Bounds on ground-state correlations in the ionic Hubbard model on the two-leg ladder at n = 1

Spin-½ electrons move on an infinite one-dimensional lattice with sites A, B, C and D in each cell. Each cell's bonds, with the far end's cell offset in brackets, are of two types:
  α (legs): A–C, B–D, C–A(1), D–B(1), with t = 1
  β (rungs): A–B, C–D, with t = 0.5
Each site has three bonds.

  H = −Σ_bonds t T_ij + Σ_sites [(U/2) q_i² + ε q_i],

with T_ij = Σ_σ (c†_iσ c_jσ + h.c.) and q_i = n_i − 1. Here U = 6; ε = 0.5 on A and D; ε = −0.5 on B and C. There is n = 1 electron per site, and e is the ground-state energy per site. What can be proved about ⟨q(A0)⟩ and ⟨T(A0,B0)⟩ and about other local means, in any ground state averaged over the translations and point symmetries of H? Sites are named by position, so B1 is site B of cell 1.

Bounds and proved ranges are rounded outwards (lower ends down, upper ends up). Percentages and ratios come from the printed numbers.

Averaging also over spin rotations and the particle–hole symmetry changes none of the means bounded here. The state's expectation values (moments) have the given density, and obey four more kinds of constraint. Minimizing and maximizing a mean over all symmetric moments that do so is a semidefinite program, whose dual certifies the range.

Positivity: ⟨O†O⟩ ≥ 0 for every O on one bond, and for all linear combinations of the following. Operators are taken from windows: those of radius 0 to 4, counted in bonds, around the sites A0 C0 hold 2, 6, 10, 14 and 18 sites. The largest supplies c_i; b_i. That of radius 1 supplies S_i; {n_i, n_i²}; c_i c_i; c†_i c_j; c_i c_j; q_i c_j; S_i c_j; c†_i c_j c_j; S_i S_j; S_i c_l. Here a pair i, j is a bond; l is two bonds from i; b_iσ = (2n_i,−σ − 1)c_iσ; S is the spin. Adjoints and all spin components are included. Positivity is also imposed for all O on the sites A0 B0 C0 D0. These involve 823 moments and give e ≥ −0.5049.

Energy: a ground state lies below every trial state. Uncorrelated sites, filled at random so as to minimize just the on-site terms, have energy 0. A Hartree–Fock state (local spins up to 0.44, hardly any net spin) gives e ≤ −0.3647. Matrix-product states of bond dimension 16, 40 and 100 give e ≤ −0.4378, −0.4463 and −0.4490. So the moments' energy is held below −0.4490.

Stationarity: ⟨[H, O]⟩ = 0 for every number-conserving O. A search among O of low degree gave 32 independent equations with no new moments, raising the bound to −0.5036. Of four simple examples, the three most violated without stationarity follow. We write P_ij = c†_i↑ c†_i↓ c_j↓ c_j↑ + h.c., X_ij = Σ_σ (c†_iσ c_jσ + h.c.)(n_i,−σ − ½), Y_ij = Σ_σ (c†_iσ c_jσ + h.c.)(n_i,−σ − n_j,−σ)², S_ij = ½ c†_i σ c_j + h.c. (σ being the Pauli matrices) and R_kij = c†_k↑ c†_k↓ (c_i↓ c_j↑ + c_j↓ c_i↑) + h.c.
O = Σ_σ c†_iσ c_jσ − h.c., with i = C1, j = A1, gives after merging equivalent terms
  −2⟨q(A1)⟩ + 2⟨q(B1)⟩ − ⟨T(A1,C1)⟩ − 6⟨X(A1,C1)⟩ + 6⟨X(C1,A1)⟩ − 0.5⟨T(A1,D1)⟩ + 0.5⟨T(B1,C1)⟩ − ⟨T(A1,A2)⟩ + ⟨T(C0,C1)⟩ = 0.
From the best trial state's unrounded means these terms are about 0.06440, 0.06440, −0.75934, 0.29724, 0.29724, 0.00308, 0.00308, 0.01545 and 0.01545, with sum 0.00100. Without stationarity, the moments found at the lowest and highest ⟨q(A0)⟩ make it 1.81 and −2.07.
O = Σ_σ c†_iσ c_jσ − h.c., with i = B0, j = A0, gives after merging equivalent terms
  −⟨q(A0)⟩ + ⟨q(B0)⟩ − ⟨T(A0,B0)⟩ − 6⟨X(A0,B0)⟩ + 6⟨X(B0,A0)⟩ − 2⟨T(A0,D0)⟩ + 2⟨T(B0,C0)⟩ = 0.
From the best trial state's unrounded means these terms are about 0.0322, 0.0322, −0.2070, 0.0584, 0.0585, 0.0123 and 0.0123, with sum −0.0011. Without stationarity, the moments found at the lowest and highest ⟨q(A0)⟩ make it 0.51 and −0.62.
O = Σ_σ (n_i,−σ − ½) c†_iσ c_jσ − h.c., with i = C1, j = A1, gives after merging equivalent terms
  −1 + 2⟨q(B1)²⟩ − ⟨q(A1) q(C1)⟩ + 4⟨S(A1)·S(C1)⟩ + 2⟨P(A1,C1)⟩ − ⟨X(C1,A1)⟩ + 3⟨Y(A1,C1)⟩ + 0.5⟨X(B1,C1)⟩ + ⟨X(C0,C1)⟩ − 0.25⟨q(C1) T(A1,D1)⟩ + ⟨S(C1)·S(A1,D1)⟩ + 0.5⟨R(C1,A1,D1)⟩ − 0.5⟨q(C1) T(A1,A2)⟩ + 2⟨S(C1)·S(A1,A2)⟩ + ⟨R(C1,A1,A2)⟩ = 0.
Without stationarity, the moments found at the lowest and highest ⟨q(A0)⟩ make it 0.33 and 0.17.

Stability: the state is a ground state of H − μN for some chemical potential μ, so ⟨O†[H − μN, O]⟩ ≥ 0. This is imposed for linear combinations of one-site operators from the window of radius 1. Particle–hole symmetry allows μ = 0, so they may add or remove particles. For Hermitian O it is the sum rule ⟨[O, [H, O]]⟩ ≥ 0:
  O = q(A0) gives 0.5⟨T(A0,B0)⟩ + 2⟨T(A0,C0)⟩ ≥ 0.

The table has the proved ranges as constraints are added, and then as some are weakened again.
constraints | ⟨q(A0)⟩ | ⟨T(A0,B0)⟩ | seconds
single bonds and energy | −0.576 to 0.436 | −1.870 to 2.000 | <0.1
positivity and energy | −0.134 to 0.054 | −0.082 to 0.623 | 5
+ stationarity | −0.066 to −0.013 | −0.053 to 0.500 | 6
+ stability | −0.066 to −0.013 | −0.053 to 0.500 | 5
all four, with the mean-field ceiling −0.3647 | −0.090 to 0.008 | −0.196 to 0.634 | 4
no energy ceiling | −0.108 to 0.029 | −0.330 to 0.825 | 5
no energy ceiling and no stability | −0.784 to 0.884 | −1.120 to 1.132 | 4
For ⟨q(A0)⟩, stationarity narrows the range by 72%. With no ceiling it is 2.6 times as wide, and there stability cuts 92% of the range. For ⟨T(A0,B0)⟩, stationarity narrows the range by 22%. With no ceiling it is 2.1 times as wide, and there stability cuts 49% of the range.

With all constraints, the proved ranges are these, beside uncertified values.
mean | bonds apart | proved range | best trial state | mean field
⟨q(A0)⟩ | 0 | −0.066 to −0.013 | −0.032 | −0.028
⟨T(A0,B0)⟩ | 1 | −0.053 to 0.500 | 0.207 | 0.272
⟨T(A0,C0)⟩ | 1 | 0.670 to 0.942 | 0.759 | 0.625
⟨S(A0)·S(B0)⟩ | 1 | −0.430 to 0.187 | −0.121 | −0.200
⟨S(A0)·S(C0)⟩ | 1 | −0.434 to −0.225 | −0.357 | −0.230
⟨q(A0) q(C0)⟩ | 1 | −0.095 to −0.029 | −0.054 | −0.050
⟨q(A0) q(B0)⟩ | 1 | −0.065 to 0.047 | −0.007 | −0.010
⟨P(A0,C0)⟩ | 1 | 0.033 to 0.080 | 0.051 | 0.048
⟨P(A0,B0)⟩ | 1 | −0.034 to 0.047 | 0.006 | 0.009

The sign of the spin correlation is antiferromagnetic for ⟨S(A0)·S(C0)⟩, and left open for ⟨S(A0)·S(B0)⟩. The ranges exclude the mean-field value of ⟨T(A0,C0)⟩. The energy itself is known to 12% of the 0.4490 gained over the uncorrelated sites: −0.5036 ≤ e ≤ −0.4490.